Blume–Emery–Griffiths model on the square-hexagon-dodecagon lattice, with J₁, J₁′, J₂, J₃, K₁ and D

The infinite square-hexagon-dodecagon lattice has sites (1,−4), (3,−4), (4,−3), (4,−1), (−4,1), (3,1), (4,2), (−4,3), (1,3), (−3,4), (−1,4), (2,4), repeated with periods (5,5) and (−5,10), with metric R² = x² + xy + y². Each site has a spin S = 0 or ±1, and H = Σ J SᵢSⱼ + Σ K Sᵢ²Sⱼ² + Σ D Sᵢ², counting each pair once, with couplings labelled by symmetry class.

class | R² | example | pairs per site
1 | 3 | (3,1) to (4,2) | 1/2
1′ | 3 | (4,−1) to (3,1) | 1/2
2 | 4 | (3,1) to (1,3) | 1/2
3 | 7 | (4,2) to (1,3) | 1/2

Bound the ground-state energy per site, E₀, for (J₁, J₁′, J₂, J₃, K₁, D) = (5, −5, 1, −1, 4, 3), (5, −5, −2, 2, 4, 2) and (10, 6, 5, 4, 9, 4).

With spatial averages Q = ⟨S²⟩, C = ⟨SᵢSⱼ⟩ and X = ⟨Sᵢ²Sⱼ²⟩, the energy per site is E = (1/2)J₁C₁ + (1/2)J₁′C₁′ + (1/2)J₂C₂ + (1/2)J₃C₃ + (1/2)K₁X₁ + DQ. An inequality that holds in every state of a small cluster can be averaged over all the cluster's symmetry images. That makes it a linear constraint on these moments in any configuration, periodic or not. Below, a, b, c, … are the values on a cluster's sites, in order, and brackets give the classes of their pairs. Each step adds a constraint that the last optimum violates, and minimizes E again. The steps were picked from a wider search, with the final certificate known.

For (5, −5, 1, −1, 4, 3), E = 3Q + (5/2)C₁ − (5/2)C₁′ + (1/2)C₂ − (1/2)C₃ + 2X₁. Term by term, E ≥ −6 at the moments (Q, C₁, C₁′, C₂, C₃, X₁) = (0, −1, 1, −1, 1, 0).
On the pair a (4,−1), b (3,1) [in class 1′], the integer N = b−a has ⟨N⟩ = 0 and ⟨N²⟩ = 2Q − 2C₁′, so N(N−1) ≥ 0 gives L₁ = Q − C₁′ ≥ 0. It was −1 at the last optimum; now linear programming gives E ≥ −7/2 at (0, −1, 0, −1, 1, 0).
On (4,2), (1,3) [in class 3], (b−a)(b−a−1) ≥ 0 gives L₂ = Q − C₃ ≥ 0. It was −1; now E ≥ −3 at (0, −1, 0, −1, 0, 0).
On (3,1), (4,2) [in class 1], ab + a²b² ≥ 0 in all 3² states, so L₃ = C₁ + X₁ ≥ 0. It was −1; now E ≥ −1 at (0, −1, 0, −1, 0, 1).
On the sites of L₃, a² + b² − 2a²b² ≥ 0 in all 3² states, so L₄ = Q − X₁ ≥ 0. It was −1, but (1, −1, 1, −1, 1, 1) still reaches −1.
On the 5-site cluster a (4,−1), b (7,−1), c (3,1), d (6,1), e (4,2), add these lines, whose means follow the arrows:
  3c² + 2(a² + e²) + d² → 8Q
  2ce + bd → 3C₁
  −2de − 4ac → −6C₁′
  −c²e² → −X₁
  ab − ae → 0, in a further class 4, with R² = 9
Over 3⁵ states the least sum is 0, so L₅ = 8Q + 3C₁ − 6C₁′ − X₁ ≥ 0. It was −2; now E ≥ −3/4 at (1, −1/2, 1, −1, 1, 1/2).
On the sites of L₃, −a² − b² + a²b² ≥ −1 in all 3² states, so L₆ = 1 − 2Q + X₁ ≥ 0. It was −1/2; now E ≥ −2/3 at (2/3, −1/3, 2/3, −1, 2/3, 1/3).
On (3,1), (4,2), (1,3) [ab in class 1; ac in 2; bc in 3], 2c² − ab + 2ac − 2bc + a²b² ≥ 0 in all 3³ states, so L₇ = 2Q − C₁ + 2C₂ − 2C₃ + X₁ ≥ 0. It was −4/3; now E ≥ −1/3 at (2/3, −1/3, 2/3, −1, 0, 1/3).
The certificate is E + 1/3 = (1/2)L₁ + (7/4)L₃ + (1/3)L₅ + (1/3)L₆ + (1/4)L₇, in which no term is negative. From above, a search of periodic cells suggests S = −1 at (4,−1), (3,1), (2,4), (1,6); S = +1 at (6,1), (4,2), (1,3), (−1,4); otherwise S = 0, with periods (5,5), (−5,10) (12-site cell). Per cell SᵢSⱼ sums to −2 over 6, 4 over 6, −2 over 6 and 4 over 6 pairs, and the moments are (2/3, −1/3, 2/3, −1/3, 2/3, 1/3), so E₀ = −1/3.
Relative to the ordering energy (a uniformly random configuration’s energy minus this one’s), 26/9 + 1/3 = 29/9, the gap went 176%, 98%, 83%, 21%, 21%, 13%, 10%, 0, and dropping one constraint reopens it to 2.6% (L₁), 49% (L₃), 21% (L₅), 5.2% (L₆) or 10% (L₇).

For (5, −5, −2, 2, 4, 2), E = 2Q + (5/2)C₁ − (5/2)C₁′ − C₂ + C₃ + 2X₁. With L₁ to L₇, E ≥ −5/2 at (2/3, −1/3, 2/3, 1, −1, 1/3).
On (3,1), (1,3) [in class 2], (a−b)(a−b−1) ≥ 0 gives L₈ = Q − C₂ ≥ 0. It was −1/3; now E ≥ −13/6 at (2/3, −1/3, 2/3, 2/3, −1, 1/3).
On the sites of L₇, 2c² − ab − 2ac + 2bc + a²b² ≥ 0 in all 3³ states, so L₉ = 2Q − C₁ − 2C₂ + 2C₃ + X₁ ≥ 0. It was −4/3, but (1, −1, 2/3, 1, −1, 1) still reaches −13/6.
On the sites of L₅, add:
  2(c² + e²) + b² + d² → 6Q
  2ce + bd → 3C₁
  −ac − 2de → −3C₁′
  −b²d² − 2c²e² → −3X₁
  ab − cd → 0, in class 4
Over 3⁵ states the least sum is −1, so L₁₀ = 1 + 6Q + 3C₁ − 3C₁′ − 3X₁ ≥ 0. It was −1; now E ≥ −11/6 at (5/6, −2/3, 2/3, 5/6, −2/3, 2/3).
The certificate is E + 11/6 = (5/4)L₃ + (1/4)L₅ + (3/2)L₆ + (1/2)L₉ + (1/3)L₁₀. Take S = 0 at (4,−3), (1,8); S = −1 at (6,1), (8,1), (4,2), (2,4), (1,6); otherwise S = +1, with periods (5,5), (−5,10) (12-site cell). Per cell SᵢSⱼ sums to −4 over 6, 4 over 6, 4 over 6 and −5 over 6 pairs, and the moments are (5/6, −2/3, 2/3, 2/3, −5/6, 2/3), so E₀ = −11/6.
Relative to the ordering energy, 20/9 + 11/6 = 73/18, the gap went 16%, 8.2%, 8.2%, 0, and dropping one constraint reopens it to 27% (L₃), 4.1% (L₅), 10% (L₆), 8.2% (L₉) or 8.2% (L₁₀).

For (10, 6, 5, 4, 9, 4), E = 4Q + 5C₁ + 3C₁′ + (5/2)C₂ + 2C₃ + (9/2)X₁. With L₁ to L₁₀, E ≥ −15/2 at (0, 0, −1, −1, −1, 0).
On the sites of L₁, a² + b² + 2ab ≥ 0 in all 3² states, so L₁₁ = Q + C₁′ ≥ 0. It was −1; now E ≥ −9/2 at (0, 0, 0, −1, −1, 0).
On the sites of L₈, a² + b² + 2ab ≥ 0 in all 3² states, so L₁₂ = Q + C₂ ≥ 0. It was −1; now E ≥ −4 at (1, −1, −1, −1, −1, 1).
On the sites of L₇, a² + c² + ab + 2ac + bc ≥ 0 in all 3³ states, so L₁₃ = 2Q + C₁ + 2C₂ + C₃ ≥ 0. It was −2; now E ≥ −3/2 at (2/3, −1/3, −2/3, 0, −1, 1/3).
On the sites of L₂, a² + b² + 2ab ≥ 0 in all 3² states, so L₁₄ = Q + C₃ ≥ 0. It was −1/3, but (1, −1, −1, 0, −1, 1) still reaches −3/2.
On the sites of L₇, b² + c² + ab + ac + 2bc ≥ 0 in all 3³ states, so L₁₅ = 2Q + C₁ + C₂ + 2C₃ ≥ 0. It was −1; now E ≥ −1 at (1/2, 0, −1/2, −1/3, −1/3, 0).
On the rectangle a (3,1), b (4,2), c (1,3), d (2,4), add:
  a² + b² + c² + d² → 4Q
  2(ab + cd) → 4C₁
  2(ac + bd) → 4C₂
  2(ad + bc) → 4C₃
Over 3⁴ states the least sum is 0, so L₁₆ = Q + C₁ + C₂ + C₃ ≥ 0. It was −1/6; now E ≥ −3/4 at (1/2, 0, −1/2, −1/2, 0, 0).
On the regular hexagon a (6,−2), b (4,−1), c (7,−1), d (3,1), e (6,1), f (4,2), add:
  ac + bd + ef → 3C₁′
  a²b² + c²e² + d²f² → 3X₁
Over 3⁶ states the least sum is −1, so L₁₇ = 1 + 3C₁′ + 3X₁ ≥ 0. It was −1/2; now E ≥ −1/2 at (1/3, 0, −1/3, −1/3, 0, 0).
The certificate is E + 1/2 = (23/8)L₃ + (1/8)L₇ + (3/2)L₁₁ + (9/4)L₁₆ + (1/2)L₁₇. Take S = −1 at (4,−1), (8,1), (4,2), (1,3), (−3,4), (1,6); S = +1 at (4,−3), (3,1), (6,1), (−1,4), (2,4), (1,8); otherwise S = 0, with periods (5,5), (15,−15) (24-site cell). Per cell SᵢSⱼ sums to −2 over 12, −6 over 12, −6 over 12 and 2 over 12 pairs, and the moments are (1/2, −1/6, −1/2, −1/2, 1/6, 1/6), so E₀ = −1/2.
Relative to the ordering energy, 14/3 + 1/2 = 31/6, the gap went 135%, 77%, 68%, 19%, 19%, 9.7%, 4.8%, 0, and dropping one constraint reopens it to 52% (L₃), 9.7% (L₁₁), 9.7% (L₁₆) or 4.8% (L₁₇). Dropping just L₇ costs nothing. The simpler choice of S = −1 where 4x − y ≡ 4, 7, 8, 11 mod 15; otherwise S = +1 (12-site cell) has moments (1, −1, −1, −1, 1, 1), so the certificate's nonzero term is L₁₇ = 1, and it lies (1/2)·1 = 1/2 above the lower bound.

The searches whose results were kept took 0.4 s.